Weighted cluster bounds for the t–J model on a chain with triangles, pentagons and four sites per cell at n = 3/8

Spin-½ electrons move on an infinite one-dimensional lattice with sites A, B, C and D in each cell, and the operators c are projected so that no site is doubly occupied. Each cell's bonds, with the far end's cell offset in brackets, are of four types:
  α: A–B, A–D
  β: B–D
  γ: C–D, B–C(1)
  δ: D–B(1)
Coordination numbers are 2 for A and C, and 4 for B and D.

  H = Σ_bonds [−t T_ij + J(S_i·S_j − (1/4) n_i n_j)],

with T_ij = Σ_σ (c†_iσ c_jσ + h.c.), n_i = n_i↑ + n_i↓ and S_i the spin at i. Here t = 1 and J = 0.3. There are n = 3/8 electrons per site, or 3/2 per cell, and e is the ground-state energy per site. How well do clusters of 2 to 10 sites bound e from below?

Bounds are rounded outwards (lower ones down, upper ones up), and levels are rounded down unless marked “about”. Unless stated otherwise, gaps and percentages come from the printed numbers.

Single bonds. Sharing each site's terms equally among its bonds writes H − μ Σ n_i, with μ = −2.8, as a sum of two-site operators h.
  α, 2 per cell (1 = A, 2 = B): h = −T_12 + 0.3 S_1·S_2 − 0.075 n_1 n_2 + 1.4 n_1 + 0.7 n_2. With N = 0 to 2 electrons the lowest levels are 0, 1.05 − 0.05√449 ≥ −0.0095 and 1.8.
  β, 1 per cell (1 = B, 2 = D): h = −T_12 + 0.3 S_1·S_2 − 0.075 n_1 n_2 + 0.7(n_1 + n_2). The levels are 0, −0.3 and 1.1.
  γ, 2 per cell (1 = C, 2 = D): the same h as α.
  δ, 1 per cell (1 = D, 2 = B): the same h as β.
A cell has ⟨Σ n_i⟩ = 1.5, so e ≥ [2 × (−0.0095) − 0.3 + 2 × (−0.0095) − 0.3 − 2.8 × 1.5]/4 = −1.2095.

Upper bounds come from trial states. Uncorrelated sites, filled at random, have energy about −0.0158. A Fermi sea with one fixed spin direction on each site (a net spin of 0.19 per site) gives e ≤ −0.7270. Matrix-product states of bond dimension 16, 40 and 100 give e ≤ −0.7712, −0.7763 and −0.7776. A gap is the distance from a lower bound to −0.7776, relative to the energy −0.0158 + 0.7776 = 0.7618 gained over the uncorrelated sites.

Anderson's clusters. Averaging a ground state over the lattice's symmetries keeps its energy and gives equivalent terms equal means. The equivalent sites are B ~ D. So if a cluster operator h has the same total coefficient, for each type of term, as one cell of H − μ Σ n_i, then 4e − 1.5μ = ⟨h⟩, which is at least the lowest level λ of h over all sectors of particle number and Sᶻ. Each bound has its own best μ, and a cluster's means refer to a mixture of the lowest states of h with the right density. Several clusters (I, II, …) may share h, and then their λ add. In equal sharing, each of them counts once for every symmetric copy that it has per cell. The table gives the lower bound on e when each total is shared equally, and when the shares are optimized. Sites are named by position, so B1 is site B of cell 1.
row | sites | shape | bonds | largest sector | equal weights | optimized | gap | seconds
(a) | A0 B0 D0; C0 D0 B1 | triangle; path | 2α 1β; 1γ 1δ | 6 | −1.0815 | −1.0447 | 35% | <0.1
(b) | A0 B0 C0 D0; A0 B0 D0 B1 | triangle, one dangling site; triangle, one dangling site | 2α 1β 1γ; 2α 1β 1δ | 12 | −1.0234 | −0.9827 | 27% | 0.1
(c) | A0 B0 D0 B1 C1 | triangle, two dangling sites | 2α 1β 1γ 1δ | 30 | −1.0005 | −0.9788 | 26% | 0.1
(d) | A0 B0 C0 D0 B1 | triangle, two dangling sites | 2α 1β 1γ 1δ | 30 | −0.9746 | −0.9365 | 21% | <0.1
(e) | A0 B0 D0 B1 C1 D1 | triangle, 5-ring | 2α 2β 2γ 1δ | 90 | −0.9049 | −0.8938 | 15% | 0.2
(f) | B0 A1 B1 C1 D1 B2 | triangle, three dangling sites | 2α 1β 2γ 1δ | 90 | −0.9333 | −0.8966 | 16% | 0.1
(g) | A0 B0 D0 A1 B1 C1 D1 | two triangles, 5-ring | 4α 2β 2γ 1δ | 210 | −0.8629 | −0.8579 | 11% | 0.2
(h) | D0 A1 B1 C1 D1 B2 C2 | triangle, four dangling sites | 2α 1β 2γ 2δ | 210 | −0.9037 | −0.8747 | 13% | 0.2
(i) | A0 B0 C0 D0 A1 B1 C1 D1 | two triangles, 5-ring, one dangling site | 4α 2β 3γ 1δ | 560 | −0.8498 | −0.8301 | 6.9% | 0.7
(j) | A0 B0 C0 D0 A1 B1 D1 C2 | two triangles, two dangling sites | 4α 2β 2γ 1δ | 560 | −0.8939 | −0.8687 | 12% | 0.4
(k) | A0 B0 C0 D0 A1 B1 C1 D1 C2 | two triangles, 5-ring, two dangling sites | 4α 2β 4γ 1δ | 1680 | −0.8258 | −0.8152 | 4.9% | 0.9
(l) | A0 B0 D0 A1 B1 C1 D1 B2 C2 D2 | two triangles, two 5-rings | 4α 3β 4γ 2δ | 4200 | −0.8423 | −0.8163 | 5.1% | 21
(m) | A0 B0 C0 D0 A1 B1 C1 D1 B2 C2 | two triangles, 5-ring, three dangling sites | 4α 2β 4γ 2δ | 4200 | −0.8502 | −0.8114 | 4.4% | 18
With equal weights (j), (l) and (m) each lose to some smaller cluster. Optimized, (k) with 9 sites beats every equal-weight row. At equal size, optimized (m) beats (l) despite having fewer bonds.

Number the sites as listed, from 1. Row (a) has bonds α 12 13, β 23 in I and γ 12, δ 23 in II. Its optimized weights, at μ = −0.76, round to
  h on I = −2(T_12 + T_13)/2 − T_23 + 0.6(S_1·S_2 + S_1·S_3)/2 + 0.3 S_2·S_3 − 0.15(n_1 n_2 + n_1 n_3)/2 − 0.075 n_2 n_3 + 0.76 n_1 + 0.15(n_2 + n_3)/2.
  h on II = −2 T_12 − T_23 + 0.6 S_1·S_2 + 0.3 S_2·S_3 − 0.15 n_1 n_2 − 0.075 n_2 n_3 + 1.42 n_2 − 0.05 n_3 + 0.76 n_1.
With 0, 1, 2, … electrons the lowest levels are about 0.00, −1.729, −1.730, 0.46 on I; 0.00, −1.308, −1.314, 1.42 on II. The proved minima give e ≥ [−1.7305 − 1.3137 − 0.76 × 1.5]/4 ≥ −1.0461. A separate certificate, not shown, has less rounded coefficients, and its own minima over all particle numbers give −1.0447.

Row (d) has bonds α 12 14, β 24, γ 34, δ 45. Its optimized weights, at μ = −1.48, round to
  h = −0.09 T_12 − 1.91 T_14 − T_24 − 2 T_34 − T_45 − 0.11 S_1·S_2 + 0.71 S_1·S_4 + 0.3 S_2·S_4 + 0.6 S_3·S_4 + 0.3 S_4·S_5 + 0.47 n_1 n_2 − 0.62 n_1 n_4 − 0.075 n_2 n_4 − 0.15 n_3 n_4 − 0.075 n_4 n_5 + 1.48 n_1 + 0.37 n_2 + 2.11 n_4 + 0.48 n_5 + 1.48 n_3.
The levels are about 0.00, −1.525, −1.526, −0.71, 0.93, 4.69. The proved minimum gives e ≥ [−1.5258 − 1.48 × 1.5]/4 ≥ −0.9365.

Row (f) has bonds α 23 25, β 35, γ 14 45, δ 56. Its optimized weights, at μ = −0.9, round to
  h = −0.01 T_23 − 1.99 T_25 − T_35 − 0.65 T_14 − 1.35 T_45 − T_56 + 0.03 S_2·S_3 + 0.57 S_2·S_5 + 0.3 S_3·S_5 + 0.86 S_1·S_4 − 0.26 S_4·S_5 + 0.3 S_5·S_6 + 0.88 n_2 n_3 − 1.03 n_2 n_5 − 0.075 n_3 n_5 − 0.19 n_1 n_4 + 0.04 n_4 n_5 − 0.075 n_5 n_6 + 0.9 n_2 + 0.21 n_1 − 0.14 n_3 + 1.62 n_5 + 0.11 n_6 + 0.9 n_4.
The levels are about 0.00, −1.77, −2.236, −2.236, −1.81, −0.94, 1.99. The proved minimum gives e ≥ [−2.2363 − 0.9 × 1.5]/4 ≥ −0.8966.

Row (k) has bonds α 12 14 56 58, β 24 68, γ 27 34 69 78, δ 46. In its certificate, at μ = −0.73, h is the sum over rows of the coefficient times the average of the operators.
operators | equal share | mean at equal shares (uncertified) | optimized coefficient, rounded
T_ij on α bonds, total −2:
  T_12, T_58 | 1/2 | 0.64 | −0.59
  T_14, T_56 | 1/2 | 0.52 | −1.41
T_ij on γ bonds, total −2:
  T_27, T_78 | 1/2 | 0.49 | −1.15
  T_34, T_69 | 1/2 | 0.49 | −0.85
S_i·S_j on α bonds, total 0.6:
  S_1·S_2, S_5·S_8 | 1/2 | −0.04 | −0.35
  S_1·S_4, S_5·S_6 | 1/2 | −0.06 | 0.95
n_i n_j on α bonds, total −0.15:
  n_1 n_2, n_5 n_8 | 1/2 | 0.06 | −0.07
  n_1 n_4, n_5 n_6 | 1/2 | 0.12 | −0.08
S_i·S_j on γ bonds, total 0.6:
  S_2·S_7, S_7·S_8 | 1/2 | −0.01 | 0.69
  S_3·S_4, S_6·S_9 | 1/2 | −0.02 | −0.09
n_i n_j on γ bonds, total −0.15:
  n_2 n_7, n_7 n_8 | 1/2 | 0.07 | −0.41
  n_3 n_4, n_6 n_9 | 1/2 | 0.05 | 0.26
n_i on B and D, total 1.46:
  n_2, n_8 | 1/2 | 0.43 | 0.46
  n_4, n_6 | 1/2 | 0.47 | 1
n_i on C, total 0.73:
  n_3, n_9 | 2/3 | 0.22 | 0.13
  n_7 | 1/3 | 0.30 | 0.6
The terms that leave no choice add −(T_24 + T_68)/2 − T_46 + 0.3(S_2·S_4 + S_6·S_8)/2 − 0.075(n_2 n_4 + n_6 n_8)/2 + 0.3 S_4·S_6 − 0.075 n_4 n_6 + 0.73(n_1 + n_5)/2.
The levels are about 0.00, −1.29, −2.05, −2.166, −2.165, −2.00, −1.66, −1.03, −0.20, 1.34. The proved minimum gives e ≥ [−2.1663 − 0.73 × 1.5]/4 ≥ −0.8154. A separate certificate with less rounded coefficients gives −0.8152. Equal weights let ⟨T_12⟩ exceed ⟨T_14⟩ by 0.12, and the optimum brings both to about 0.56.

Reweighting (k) gains 0.0106, or 22% of its gap at equal weights. By the unrounded bounds of separate runs, reweighting only n_i n_j gives 44% of that gain, only T_ij gives 30%, only n_i gives 15% and only S_i·S_j gives 9%. Reweighting all but n_i n_j gives 98%, all but T_ij gives 80%, all but n_i gives 72% and all but S_i·S_j gives 77%.

The gap 0.0376 of (k) splits among the terms of H by the difference of their uncertified means:
term | coefficient per site | mean in the bound | in the best trial state | part of the gap
T_ij on α bonds | −0.5 | 0.561 | 0.582 | −0.011
T_ij on β bonds | −0.25 | 0.511 | 0.544 | −0.008
T_ij on γ bonds | −0.5 | 0.519 | 0.468 | 0.026
T_ij on δ bonds | −0.25 | 0.475 | 0.347 | 0.032
S_i·S_j on α bonds | 0.15 | −0.045 | −0.053 | −0.001
S_i·S_j on β bonds | 0.075 | −0.092 | −0.104 | −0.001
S_i·S_j on γ bonds | 0.15 | −0.019 | −0.013 | 0.001
Five smaller terms, not listed, make up −0.0003.

Result: −0.8114 ≤ e ≤ −0.7776, a gap of 4.4%. The lower bound comes from row (m), by a separate certificate that is not shown. The best mean-field energy found, −0.7270, is too high by 0.0506 to 0.0844.